6 particles with the Gaussian core exp(−4r²) in a periodic 2D cell

6 identical classical particles lie in a periodic cell of area 6, which is a 60° rhombus. They and their images interact by v(r) = exp(−4r²). Enclose e₀, the least value of the energy per particle e.

Bounds, including those on the frustration, are rounded outwards (lower ones down, upper ones up). Gaps come from the printed bounds.

The edges are 2.632, 2.632, and the wave exp(2πik·x) with indices (n₁ n₂) has k² = q/5.196, where q = n₁² + n₂² − n₁n₂. Take Ewald's split v = s + w with s = v and w = 0, as this Gaussian is narrow, and let a hat denote the Fourier transform. Then e = b + ½ Σ s(r) + ½ Σ m ŵ(k). The first sum is over a particle's partners and images, averaged over particles, and the second over k ≠ 0, with m = |Σ exp(2πik·x)|²/36. The constant is b = [ŵ(0) − w(0)]/2 = 0. Both sums are nonnegative, so e₀ ≥ 0.

A Bravais lattice fits if its reciprocal basis has integer indices with determinant ±6. The best found are:
basis | q | first three r (partners) | ½ Σ s | e, at most
(2 0) (1 3) | 4, 7 | 0.877 (2), 1.161 (2), 1.316 (2) | 0.0516 | 0.0516
(1 2) (3 0) | 3, 9 | 0.76 (2), 1.316 (2), 1.52 (6) | 0.1006 | 0.1006
(1 0) (3 6) | 1, 27 | 0.439 (2), 0.877 (2), 1.316 (2) | 0.5101 | 0.511
The best of 303 numerical descents is lower by 0.0072. Its fractional coordinates are about (0 0), (0.13 0.32), (0.41 0.86), (0.54 0.18), (0.68 0.45), (0.86 0.73). A particle's nearest partners average 2 at 0.95, 2 at 1.05 and 1 at 1.07, and its verified energy gives e₀ ≤ 0.0444.

Following Delsarte and Yudin, move a function g(x) = Σ g_k cos(2πk·x)/6 from the first sum to the second. Both stay nonnegative if g lies below s summed over images and g_k ≥ −ŵ(k), and the bound rises by [g₀ − g(0)]/2. Linear programs find g, and Taylor bounds on boxes prove the inequality. Gaps are relative to the 0.0444 between b and the upper bound. The relaxed (dual) optimum can give an unused wave an impossible m ≤ −0.002, and the first with k² < 5.5 is named.
q up to | waves | lower bound | gap | violated | seconds
1 | 6 | 0.0313 | 30% | m(2 1) = −0.20 | 0.1
3 | 12 | 0.0362 | 18% | m(4 3) = −0.13 | 0.04
4 | 18 | 0.0362 | 18% | m(4 3) = −0.13 | 0.09
9 | 36 | no gain | – | m(4 3) = −0.13 | 0.06
16 | 60 | 0.0365 | 18% | m(6 3) = −0.027 | 0.2
25 | 90 | no gain | – | m(6 3) = −0.035 | 0.04
So 0.0365 ≤ e₀ ≤ 0.0444.

Some waves of the best certificate, with m averaged over those related by symmetry (uncertified; 0 means zero within the solvers' tolerance):
indices | number | q | k | g_k | m, relaxed | m, trial
(1 1) | 6 | 1 | 0.439 | 0.118 | 0 | 0.012
(2 1) | 6 | 3 | 0.760 | 0.00714 | 0 | 0.051
(2 2) | 6 | 4 | 0.877 | 0 | 0.20 | 0.064
(3 2) | 12 | 7 | 1.161 | 0 | 0.40 | 0.48
(3 3) | 6 | 9 | 1.316 | 0 | 0.13 | 0.022
(4 2) | 6 | 12 | 1.520 | 0.0033 | 0 | 0.0026
(4 3) | 12 | 13 | 1.582 | 0.0018 | 0 | 0.056
(4 4) | 6 | 16 | 1.755 | 0 | 0.020 | 0.046
(5 3) | 12 | 19 | 1.912 | 0 | 0.19 | 0.090
Over all waves, and from unrounded values, the trial's ½ Σ (ŵ + g_k) m is 78% of the gap, with 56% from (1 1), and its pairs' s − g is the rest.

The infinite triangular crystal has e = 0.0296. This cell provably frustrates it, by between 0.0069 and 0.015 per particle.